Slowest relaxation of a stirred mixture of 4 species

N particles react by
2A ⇌ A + C, k = 1 forward, 3 back
2A ⇌ 2C, k = 1 forward, 9 back
A + B ⇌ 2D, k = 1 forward, 6 back
A + C ⇌ 2B, k = 4 forward, 3 back
A + C ⇌ 2C, k = 1 forward, 3 back
A + D ⇌ C + D, k = 1 forward, 3 back
at rates k·nn′/N, or k·n(n − 1)/N for like reactants. Bound the master equation's least nonzero decay rate Δ, over all compositions, as N → ∞.

All bounds are rounded outwards (lower ones down, upper ones up). The percentage width comes from the printed bounds.

Write dp/dt = −Hp/N. Detailed balance holds at A:B:C:D = 3:2:1:1, so H is similar to a sum of positive terms hᵢⱼ, one for each pair of particles. Two particles: H = [[4,−3,0,−18], [−2,8,−6,−6], [0,−4,6,0], [−2,−1,0,24]] on AA,AC,BB,CC; H = [[1,−12], [−1,12]] on AB,DD; H = [[1,−3], [−1,3]] on AD,CD; and H = 0 on any other pair. So a pair term has norm at most 25.842.

Upper bounds. The fractions obey a′ = −3a² − ab − 2ac − ad + 3b² + 21c² + 3cd + 6d², b′ = −ab + 8ac − 6b² + 6d², c′ = 3a² − 6ac + ad + 3b² − 21c² − 3cd, d′ = 2ab − 12d². Near an equilibrium, linear observables are eigenfunctions up to an error of order 1/√N, so each nonzero eigenvalue x of the linearized dynamics is at least Δ. Its matrix is minus the Jacobian. For example, by composition A:B:C:D,
3:2:1:1 has [[23,−9,−39,−12], [−6,27,−24,−12], [−13,−12,63,0], [−4,−6,0,24]]/7, x(49x³ − 959x² + 5514x − 9792) = 0, so Δ ≤ 3.795.

Lower bounds. H² sums products of pair terms that coincide (≥ 0), share one particle (T) or are disjoint (R ≥ 0). If T + tR ≥ κH for n particles and some fixed t, averaging over the n-subsets of N particles gives T + tR(n − 3)/(N − 3) ≥ κH(N − 2)/(n − 2). For large N the left side is at most H², so Δ ≥ κ/(n − 2). For n = 3, κ is the least generalized eigenvalue away from the zero mode. On the classes of connected states on which H acts:
AAA,AAC,ABB,ACC,BBC,BDD,CCC: H = [[12,−6,0,−18,0,0,0], [−6,20,−6,−12,0,0,−54], [0,−8,8,0,0,−12,0], [−6,−4,0,40,−6,0,−18], [0,0,0,−8,6,0,0], [0,0,−2,0,0,12,0], [0,−2,0,−2,0,0,72]], T = [[114,−84,18,−378,108,0,648], [−84,382,−84,−312,54,72,−3294], [24,−112,50,72,0,−84,432], [−126,−104,18,1022,−192,0,−1332], [48,24,0,−256,24,0,72], [0,16,−14,0,0,12,0], [24,−122,12,−148,6,0,3474]], 3κ⁶ − 249κ⁵ + 5434κ⁴ − 16016κ³ − 292264κ² + 597440κ + 2152320 = 0, κ = −5.835
AAB,ABC,ADD,BBB,BCC,CDD: H = [[6,−3,−12,0,−18,0], [−2,9,0,−18,−6,−12], [−2,0,14,0,0,−6], [0,−4,0,18,0,0], [−2,−1,0,0,24,0], [0,−1,−2,0,0,18]], T = [[18,−9,−84,0,−36,108], [−6,64,48,−234,−6,−168], [−14,12,68,0,36,−168], [0,−52,0,216,0,48], [−4,−1,24,0,0,12], [6,−14,−56,18,6,168]], 18κ⁵ − 441κ⁴ + 2791κ³ − 649κ² − 9584κ + 1808 = 0, κ = −1.643
AAD,ACD,BBD,CCD: H = [[6,−6,0,−18], [−4,12,−6,−12], [0,−4,6,0], [−2,−2,0,30]], T = [[30,−42,18,−90], [−28,100,−24,−252], [8,−16,0,24], [−10,−42,6,318]], κ³ − 17κ² + 52κ + 68 = 0, κ = −0.9774
ABD,BCD,DDD: H = [[2,−3,−36], [−1,3,0], [−1,0,36]], T = [[26,−3,−900], [−1,0,36], [−25,3,864]], κ² − 24κ − 1 = 0, κ = 12 − √145
That proves nothing.
For n = 4, t = 1, κ is the least generalized eigenvalue away from the zero mode. On the classes of connected states on which H acts:
the 12 states connected to AAAA: κ = −1.537
the 10 states connected to AAAB: κ = −0.8416
AAAD,AACD,ABBD,ACCD,BBCD,BDDD,CCCD: H = [[15,−9,0,−18,0,0,0], [−9,25,−6,−18,0,0,−54], [0,−8,9,0,−3,−36,0], [−6,−6,0,47,−6,0,−27], [0,0,−1,−8,9,0,0], [0,0,−2,0,0,36,0], [0,−2,0,−3,0,0,81]], T + R = [[228,−204,36,−468,108,0,972], [−204,692,−120,−756,108,216,−3780], [48,−160,114,144,−42,−1152,432], [−156,−252,36,1708,−252,0,−2628], [48,48,−14,−336,60,36,144], [0,16,−64,0,6,900,0], [36,−140,12,−292,12,0,4860]], κ = −0.7130
AABD,ABCD,ADDD,BBBD,BCCD,CDDD: H = [[8,−6,−36,0,−18,0], [−4,13,0,−18,−12,−36], [−2,0,39,0,0,−9], [0,−4,0,18,0,0], [−2,−2,0,0,30,0], [0,−1,−3,0,0,45]], T + R = [[104,−60,−1224,54,−126,540], [−40,196,252,−306,−264,−1620], [−68,21,1140,0,36,−720], [8,−68,0,216,24,144], [−14,−44,72,18,318,72], [10,−45,−240,18,12,1584]], κ = 4.294
That proves nothing.

Lower bounds on Δ as n grows. Knabe's version uses only the n-particle gap ε and the pair term's norm, and the other columns are κ/(n − 2):
n | largest matrix | gap ε of H ≥ | Knabe (ε − 25.842)/(n − 2) | t = 0 | t = 1 | t = 100 | seconds
3 | 7 | 3.969 | none | fails (≈ −5.8) | fails (≈ −5.8) | fails (≈ −5.8) | 0.02
4 | 12 | 8.138 | none | fails (≈ −1.8) | fails (≈ −0.77) | fails (≈ −0.26) | 0.03
5 | 18 | 12.2 | none | fails (≈ −0.89) | 0.0310 | 1.41 | 0.04
7 | 36 | 16.84 | none | fails (≈ −0.14) | 0.820 | 2.56 | 0.06
10 | 82 | 23.84 | none | 0.293 | 1.36 | 3.32 | 0.1
15 | 224 | 39.16 | 1.02 | 0.479 | 2.01 | 3.695 | 0.7

So 3.695 ≤ Δ ≤ 3.795, a width of 2.6% of the upper bound. A worst state (uncertified) at n = 15, t = 100 has mean composition 42:27:14:17%, against 43:29:14:14% for the best equilibrium above.